Moment bounds for ions of spin 1/2 and 3/2 joined by a ligand at 100°

The cluster has six orbitals and eight electrons, with model parameters in eV:
- ion A: orbital d₁ at ε = −1; U = 3
- ligand L: orbitals x and y at ε = −6; U = 3, J = 0.6
- ion B: orbitals d₁, d₂ and d₃ at ε = −5; U = 3, J = 0.5
Each atom has Σ εᵢnᵢ + U Σ nᵢ↑nᵢ↓, plus Kanamori's (U − 5J/2)nᵢnⱼ − 2J Sᵢ·Sⱼ + J(c†ᵢ↑c†ᵢ↓cⱼ↓cⱼ↑ + h.c.) for each pair of its orbitals. The hopping −t Σσ (c†ᵢσ cⱼσ + h.c.) has t = 0.77 for A(d₁)–L(x); t = −0.77 for B(d₁)–L(x); t = 0.64 for A(d₁)–L(y) and B(d₁)–L(y).

E(S) is this finite model's lowest energy with total spin S, measured from −23.5 eV, the rounded minimum without hopping. Do high-degree operators on single atoms or bilinears between atoms give the better lower bound?

Bounds are rounded outwards (lower ones down, upper ones up). Gaps and percentages come from the printed numbers, and those marked ≤ are rounded up.

Writing n(s) for n electrons with spin s, the interacting atoms have these lowest energies at and near their fillings:
- A: 0(0) at 0; 1(1/2) at −1; 2(0) at 1
- L: 2(0) at −9.6; 2(1) at −10.8; 3(1/2) at −12; 4(0) at −12
- B: 2(0) at −7.5; 2(1) at −8.5; 3(1/2) at −9; 3(3/2) at −10.5; 4(0) at −7.5; 4(1) at −8.5

Without hopping, a lowest state has 1(1/2) on A, 4(0) on L and 3(3/2) on B, at −1 − 12 − 10.5. With it, numerical eigenvectors give E(0) ≤ 0.1183, E(1) ≤ −0.80491 and E(2) ≤ −0.80734. For certified lower bounds we minimize ⟨H⟩ over symmetric moments that make ⟨X†Y⟩ positive semidefinite for X and Y in one list for the whole cluster, in a state annihilated by Σnᵢ − 8, by the total Sᶻ − S and S⁺, and by operators that lead to an impossible sector. The list always has 1, c, c† and the bilinears within each atom.

One route adds the bilinears between atoms, which gives the D, Q and G conditions. The other makes each interacting atom's density matrix positive, and adds the spin-½ parts of its cubic operators c†cc and quintic ones c†c†ccc, with adjoints, in which just one orbital, a hopping one, appears an odd number of times. For example, with L's orbitals numbered in order, the commutator of c₁↑ with that atom's energy is −6c₁↑ + 3n₁↓c₁↑ + 1.2n₂↑c₁↑ + 1.8n₂↓c₁↑ − 0.6S⁻₂c₁↓ + 0.6c†₁↓c₂↓c₂↑. Spin dressing adds Sᶻc↑ + S⁻c↓, with an ion's spin and another atom's hopping electron.

constraints | moments for each S | seconds | E(1) ≥ | E(2) ≥ | gap/|E(1)|
atomic density matrices | 165, 165 | 0.3 | −1.071 | −0.8273 | 33%
those + cubic | 315, 315 | 0.9 | −0.8928 | −0.80738 | 11%
those + cubic + quintic | 827, 827 | 8.8 | −0.8845 | −0.80735 | 9.9%
DQG | 278, 278 | 0.5 | −0.80494 | −0.80735 | ≤0.01%
DQG + atomic density matrices | 323, 323 | 1.3 | −0.80494 | −0.80735 | ≤0.01%
both routes | 923, 923 | 7.7 | −0.80493 | −0.80735 | ≤0.01%
both + spin dressing | 1227, 1227 | 29 | −0.80493 | −0.80735 | ≤0.01%

For the triplet, which hopping takes down to −0.805 eV, DQG ends within 0.03 meV, while the atomic route leaves 79.59 meV. The trial states put the triplet 2.43 meV above the quintet, and the table proves at least 2.41 meV. These are some uncertified optimal moments for S = 1, each rounded on its own, where a hop is Σσ (c†c + h.c.).

mean of | first row | with cubic | DQG | last row | trial state, symmetrized
electrons in A(d₁) | 1.000 | 1.067 | 1.131 | 1.131 | 1.131
electrons in L(x) | 1.625 | 1.789 | 1.836 | 1.836 | 1.836
electrons in L(y) | 1.878 | 1.865 | 1.900 | 1.901 | 1.901
electrons in B(d₁) | 1.000 | 1.114 | 1.132 | 1.132 | 1.132
electrons in B(d₂) | 1.248 | 1.082 | 1.000 | 1.000 | 1.000
spin squared on A | 0.750 | 0.698 | 0.651 | 0.651 | 0.651
spin squared on B | 2.870 | 3.255 | 3.517 | 3.517 | 3.517
hop A(d₁)–L(x) | 1.037 | 0.672 | 0.549 | 0.549 | 0.549
hop A(d₁)–L(y) | 0.385 | 0.505 | 0.400 | 0.400 | 0.400
hop L(x)–B(d₁) | −1.021 | −0.605 | −0.548 | −0.548 | −0.548
hop L(y)–B(d₁) | 0.371 | 0.449 | 0.399 | 0.399 | 0.399
spin product of A and B | −0.776 | −0.920 | −1.034 | −1.034 | −1.034

Scaling every hopping changes the comparison as follows, leaving out S = 2 (within 1 meV throughout).

S | factor | E(S) ≤ | with cubic | gap | DQG | gap
1 | 0.25 | −0.061438 | −0.06205 | 1.0% | −0.061439 | ≤0.01%
1 | 0.5 | −0.23332 | −0.2419 | 3.7% | −0.23333 | ≤0.01%
1 | 2 | −2.39242 | −2.801 | 17% | −2.39315 | 0.031%
1 | 4 | −7.7667 | −7.927 | 2.1% | −7.7681 | 0.018%